A local average in the hard-core lattice gas on a three-dimensional net with coordination 4 and 5

The infinite net has sites A, B, C and D in each cell (x,y,z). The bonds are A–B, A–B(0,−1,0), A–C, A–C(−1,0,0), A–C(0,0,−1), B–D, B–D(−1,0,0), B–D(0,0,−1), C–D and their translates, where a bare letter means cell 0. Each site holds n = 0 or 1 particles. The Boltzmann weight has a factor (1 − nᵢnⱼ) for each bond and (1/3)^nᵢ for each site. Bound ⟨nᵢ⟩ on site A, averaged over the lattice's symmetries, in any periodic Gibbs state.

Bounds are rounded outwards (lower ones down, upper ones up), and the gaps between them come from the printed numbers.

Averaging over lattice symmetries keeps a state Gibbs. In a Gibbs state any finite set of free sites has Boltzmann probabilities given its boundary (the Dobrushin–Lanford–Ruelle equations), but the boundary's distribution is unknown. So any quantity's average lies between its least and greatest conditional mean, and terms that average to zero by symmetry may be added to it first. The tables give these conditional means, with one boundary state for each distinct row of means, and in each ⟨X⟩ is the wanted average. Boundary states that break an exclusion, or leave the free sites no allowed state, cannot occur and are left out.

Let site 0 = A be free, with the boundary 1 = B, 2 = B(0,−1,0), 3 = C, 4 = C(−1,0,0), 5 = C(0,0,−1). Take X = n₀ and Y = n₁. By symmetry ⟨X⟩ = ⟨Y⟩.
boundary | odds 0:1 | X | Y | X − (X − Y) | X − (1/5)(X − Y)
00000 | 3:1 | 1/4 | 0 | 0 | 1/5
00001 | 1:0 | 0 | 0 | 0 | 0
10000 | 1:0 | 0 | 1 | 1.000 | 1/5
X − (X − Y) is least at 00000 and 00001, so ⟨X⟩ ≥ 0. X − (1/5)(X − Y) is greatest at 00000 and 10000, so ⟨X⟩ ≤ 1/5.

Let sites 0 = B(0,−1,0) and 1 = A be free, with the boundary 2 = A(0,−1,0), 3 = D(0,−1,0), 4 = D(−1,−1,0), 5 = D(0,−1,−1), 6 = B, 7 = C, 8 = C(−1,0,0), 9 = C(0,0,−1). Take X = (n₀ + n₁)/2 and Y = (n₂ + n₆)/2. By symmetry ⟨X⟩ = ⟨Y⟩.
boundary | odds 00:01:10 | X | Y | X − (X − Y) | X − (1/8)(X − Y)
00000000 | 3:1:1 | 1/5 | 0 | 0 | 7/40
00000001 | 3:0:1 | 1/8 | 0 | 0 | 0.109
00001000 | 3:0:1 | 1/8 | 1/2 | 0.500 | 0.172
00010001 | 1:0:0 | 0 | 0 | 0 | 0
00011000 | 1:0:0 | 0 | 1/2 | 0.500 | 0.063
10001000 | 1:0:0 | 0 | 1 | 1.000 | 0.125
X − (X − Y) is least at 00000000, 00000001 and 00010001, so ⟨X⟩ ≥ 0. X − (1/8)(X − Y) is greatest at 00000000, so ⟨X⟩ ≤ 7/40.

Using every such identity gives a linear program for the boundary states' probabilities. Each row below adds one set of free sites, which replaces any that it contains. Gaps are relative to |⟨nᵢ⟩|, which is 0.125 at the last row's midpoint.
region added | unknowns | ⟨nᵢ⟩ ≥ | ⟨nᵢ⟩ ≤ | gap | time
each single site | 24 | 0.074 | 0.200 | 101% | 0.02 s
C, D | 22 | 0.083 | 0.186 | 82% | 0.01 s
C(−1,0,0), A | 66 | 0.106 | 0.149 | 34% | 0.02 s
B(0,−1,0), A | 112 | 0.106 | 0.135 | 23% | 0.04 s
C(−1,0,0), D(−1,0,0), A | 130 | 0.111 | 0.135 | 19% | 0.03 s
C(−1,0,0), A, B | 298 | 0.114 | 0.135 | 17% | 0.1 s
C(−1,0,0), D(−1,0,0), A, B | 141 | 0.114 | 0.135 | 17% | 0.02 s
C(0,0,−1), C(−1,0,0), A, B, C | 557 | 0.117 | 0.135 | 14% | 0.3 s
C(0,0,−1), D(0,0,−1), C(−1,0,0), D(−1,0,0), A, B | 737 | 0.117 | 0.133 | 13% | 0.8 s
C(0,0,−1), D(0,0,−1), C(−1,0,0), D(−1,0,0), A, B, C | 1,414 | 0.117 | 0.133 | 13% | 11 s

In row 7, the range is [0.000, 0.201] from one region and its own symmetries alone, [0.097, 0.163] with identities between single sites and [0.112, 0.137] with those between pairs. The largest shifts, in total variation, that each neighbour alone can cause in a site's distribution sum to as much as 5×1/4 = 1.25, so Dobrushin's criterion does not apply. With the weight (1/3)^(nᵢ) changed to w^(nᵢ), row 7 gives [0.072, 0.076] at w = 1/8, [0.092, 0.101] at w = 1/5, [0.129, 0.168] at w = 1/2 and [0.138, 0.195] at w = 2/3.